The best order of 7 unequal line charges on a ring

7 classical particles move on a circle of radius 1: 4 of kind A (charge q = 2), 1 of kind B (charge q = 4), 1 of kind C (charge q = 6) and 1 of kind D (charge q = 9). A pair at chord distance r adds −qq′ ln r. Find the order in the ground state, and enclose its energy E₀.

Bounds, including the cost of other orders, are rounded outwards (lower ones down, upper ones up), and the closest rival's energy down and its slack up. Percentages come from the printed bounds.

Clusters first. Each pair is best off diametrically opposite, which gives AA 6 × (−2.7726), AB 4 × (−5.5452), AC 4 × (−8.3178), AD 4 × (−12.4766), BC 1 × (−16.6355), BD 1 × (−24.9533), CD 1 × (−37.4299). So E₀ ≥ −201.02. The sum of a triple's three such pair energies has the minimum (certified as below) AAA −6.592 (×4), AAB −11.229 (×6), AAC −16.152 (×6), AAD −23.796 (×6), ABC −25.202 (×4), ABD −36.441 (×4), ACD −49.707 (×4), BCD −64.091 (×1). Each pair lies in 5 triples, and dividing the total by 5 gives E₀ ≥ −168.59. The 35 clusters of 4, divided by 10, give −147.25. The 21 clusters of 5, divided by 10, give −131.56.

In a fixed cyclic order a pair's angle θ stays between 0 and 2π, and with r = 2 sin(θ/2) its energy has a second derivative of at least (1/4)qq′. Under shifts δ with Σqδ = 0, the pairs' Taylor terms ½ × (1/4)qq′(δ − δ′)² add up to (27/8)Σqδ², as Σq = 27. So trial angles with net torques G (per radian) bound their whole order by E ≥ E_trial − Σ (2/27)G²/q. Take AACABAD at 0, 32, 85, 138, 181, 224, 292 degrees. For each later particle, a row gives the distance, the pair energy and the torque on that particle, each calculated from the angles.
A₁ | 0.551, 2.382088, 6.975 | 1.351, −3.611743, 6.548 | 1.867, −2.497676, 0.768 | 2, −5.544873, −0.035 | 1.854, −2.470175, −0.808 | 1.118, −2.013955, −13.343
A₂ | 0.892, 1.366149, 12.034 | 1.597, −1.873186, 1.507 | 1.927, −5.248798, 1.109 | 1.989, −2.750616, −0.21 | 1.532, −7.679378, −7.552
C₃ | 0.892, 1.366149, 12.034 | 1.486, −9.510788, 10.805 | 1.873, −7.532703, 2.243 | 1.945, −35.916923, −6.482
A₄ | 0.733, 2.48485, 10.155 | 1.364, −1.241677, 2.145 | 1.949, −12.009295, 2.078
B₅ | 0.733, 2.48485, 10.155 | 1.648, −17.98976, 12.371
A₆ | 1.118, −2.013955, 13.343
particle | G | slack
A₁ | −0.105 | 0.00041
A₂ | 0.087 | 0.00028
C₃ | −0.018 | 4.0×10⁻⁶
A₄ | −0.069 | 0.00018
B₅ | −0.492 | 0.0045
A₆ | 0.182 | 0.0012
D₇ | 0.415 | 0.0014
The rows' pair energies sum to −13.756334 − 16.185829 − 51.594265 − 10.766122 − 15.50491 − 2.013955. The minimum for AACABAD is therefore in [−109.8294, −109.8214].

trial for AACABAD | lower | upper | gap/(Σ_pairs qq′)
equal spacing | −116.0 | −106.3 | 3.3%
equilibrium rounded to 5° | −110.07 | −109.69 | 0.13%
equilibrium rounded to 1° | −109.8294 | −109.8214 | 0.0028%
equilibrium rounded to 0.1° | −109.824945 | −109.824880 | 2.2×10⁻⁵%
Here Σ_pairs qq′ = 290. Measured from the final upper bound, the cluster bounds leave 31%, 20%, 13% and 7.5%.

The closest rival, AABCAAD, taken at 0, 32, 74, 140, 193, 225, 293, has the torques 0.187, −0.225, 0.234, −0.043, −0.03, 0.158, −0.281, so it can't go below its energy less its slack, −109.7672 − 0.0059 = −109.7731. Certifying all 15 orders (up to rotation and reflection) at their equilibria, in interval arithmetic, took 0.03 s.
rank | order | spacings, each to the nearest degree | E, at least
1 | AACABAD | 32, 53, 53, 43, 44, 68, 68 | −109.824906
2 | AABCAAD | 32, 42, 66, 53, 32, 68, 67 | −109.7689
3 | AABACAD | 31, 42, 42, 53, 55, 69, 67 | −109.7555
4 | AAACBAD | 31, 31, 52, 66, 44, 68, 67 | −109.7376
5 | AABADAC | 31, 42, 43, 68, 69, 55, 52 | −109.7293
6 | AABDAAC | 31, 43, 82, 68, 32, 53, 52 | −109.677
7 | AAACABD | 31, 31, 52, 53, 44, 82, 67 | −109.672
8 | AAABCAD | 31, 30, 42, 66, 55, 69, 67 | −109.656
9 | AAABDAC | 30, 30, 42, 82, 69, 55, 52 | −109.556
10 | AAAACBD | 31, 30, 30, 52, 67, 83, 67 | −109.510
11 | AABAACD | 31, 42, 41, 31, 53, 95, 67 | −109.425
12 | AAABACD | 31, 30, 41, 42, 53, 95, 67 | −109.408
13 | AAABADC | 30, 30, 41, 43, 68, 95, 53 | −109.374
14 | AAAABCD | 31, 30, 30, 42, 66, 95, 67 | −109.283
15 | AAAABDC | 30, 29, 30, 42, 82, 95, 52 | −109.189
The first equilibrium's energy is at most −109.824905. So −109.824906 ≤ E₀ ≤ −109.824905, and the ground state is AACABAD. Any inequivalent order costs at least 0.056 more, about 0.019% of Σ_pairs qq′.